Six s and d bosons between the U(5), O(6) and SU(3) limits: the lowest L = 2 level

In the interacting boson model of a nucleus, six bosons occupy one s and five d states. With n_d the number of d bosons, d̃_m = (−1)^m d_(−m) and T_k = [d† × d̃] coupled to rank k,
H = 20 n_d − Q·Q + 2 T₃·T₃, Q = d†s + s†d̃ − 0.8 (√7/2) T₂,
in units of the quadrupole strength. Bound E, the lowest energy with angular momentum L = 2.

After allowing for any numerical error, bounds are rounded outwards (lower ones down, upper ones up), and gaps come from the printed numbers. In the pair matrices, diagonal elements are rounded down, and the others away from zero.

Q = 0.2 Q′ + 0.8 Q″ mixes generators of O(6) and SU(3), so Q·Q = 0.2 Q′·Q′ + 0.8 Q″·Q″ − 0.28 T₂·T₂. In the labels σ of O(6) and τ of O(5), Q′·Q′ = σ(σ + 4) − τ(τ + 3), while Q″·Q″ = C/2 − 3L(L + 1)/8 with the SU(3) Casimir C = λ² + μ² + λμ + 3λ + 3μ, and T₂·T₂ = [4n_d(n_d + 5) − 4τ(τ + 3) + L(L + 1)]/14. Also T₃·T₃ = τ(τ + 3)/2 − L(L + 1)/10. So at L = 2, H = f − 0.2 σ(σ + 4) − 0.4 C, with f = 20.4 n_d + 0.08 n_d² + 1.12 τ(τ + 3) + 0.72, and E is at least the sum of the parts' minima. This L allows τ = 1, 2, 4, 5 with n_d = τ, τ + 2, …, and f is least at n_d = 1, τ = 1. With σ ≤ 6 and C ≤ 12·15 (at λ = 12, μ = 0), E ≥ 25.68 − 12 − 72 ≥ −58.32. The first two parts both conserve τ, and together are tridiagonal in n_d, since σ(σ + 4) = 6·10 − P†P with P = d̃·d̃ − s². At τ = 1 the diagonal is (17.68, 59.12, 104.4) and the off-diagonal −0.2·(√280, √216), with no eigenvalue below 17.41. Next, τ = 2 has none below 43.24, τ = 4 none below 103.31 and τ = 5 none below 137.52. So E ≥ 17.41 − 72 ≥ −54.59.

H is also a sum over 15 pairs, once one-body terms are shared among 5 partners. On the pair states (s², d²) of spin 0, (sd, d²) of spin 2 and d² of spin 4, the pair Hamiltonian, rounded so that its lowest eigenvalues can only fall, is [−2, −4.4722; −4.4722, 0.432], [1.136, 2.9934; 2.9934, 11.952] and 8.032, with lowest eigenvalues ≥ −5.4186, 0.3628 and 8.032. So E ≥ 15·(−5.4186) ≥ −81.28. Fixing ⟨L·L⟩ = 6 gives −44.29. That optimum is no state, since its unrounded moments give ⟨|d†s − s†d̃|²⟩ ≈ −8.4 and ⟨T₃·T₃⟩ ≈ −1.4.

Squares of one-body operators can't be negative, so they can be subtracted from H first, as can any multiple of L·L − 6, which vanishes in this sector. The best choice, rounded, is O₁†·O₁ + 0.969 (L·L − 6), with O₁ = −0.42 d†s + 1.26 s†d̃ + 0.16 (√7/2) T₂. The pair matrices become [−1.9652, −2.1055; −2.1055, 9.3794], [−1.9061, 2.7419; 2.7419, 15.1942] and −2.3366, with lowest eigenvalues ≥ −2.3434, −2.335 and −2.3366. So E ≥ 15·(−2.3434) ≥ −35.16. Unrounded, the bound is −35.13. Reoptimized, it falls to −39.78 without the squares of rank 2, while any other one kind can be left out to these digits.

The lowest L = 2 states of the three symmetry limits, and diagonalization (41 states), give upper bounds. The relaxations' moments are uncertified.
source | bound on E | ⟨n_d⟩ | ⟨n_d²⟩ | ⟨Q·Q⟩ | ⟨T₃·T₃⟩
U(5) vibrator | ≤ −14.31 | 1.00 | 1.00 | 37.12 | 1.40
O(6) γ-soft rotor | ≤ −10.09 | 2.43 | 7.43 | 61.46 | 1.40
SU(3) rotor | ≤ 5.00 | 3.73 | 15.38 | 77.40 | 3.93
diagonalization | ≤ −25.23 | 1.55 | 3.23 | 59.71 | 1.77
with squares (30 ms) | ≥ −35.13 | 0.90 | 3.11 | 53.99 | 0.44
pairs and L·L (20 ms) | ≥ −44.29 | 1.14 | 6.82 | 64.27 | −1.37
So −35.13 ≤ E ≤ −25.23, with the lower bound from the unrounded squares, which aren't printed. Relative to the quadrupole energy 59.71, the gaps are 55% for the separate Casimirs, 49% for the tridiagonal bound, 32% for pairs with ⟨L·L⟩ fixed and 17% with squares. Those last two fix only the mean of L·L, and mixing 1/26 of the true L = 12 level into the L = 0 one meets that at the energy (1/26)·120.48 + (25/26)·(−40.22) ≈ −34.04, which no positivity condition could exclude.

Two lower bounds and the upper bound, for even L up to 8:
L | tridiagonal | with squares | E ≤
0 | −78.31 | −40.93 | −40.22
2 | −54.59 | −35.13 | −25.23
4 | −27.08 | −21.52 | −5.04
6 | 4.20 | −0.04 | 20.01
8 | 39.23 | 29.54 | 49.50
E(2) − E(0) lies between 5.09 and 15.70, and the ratio [E(4) − E(0)]/[E(2) − E(0)] between 1.23 and 6.92.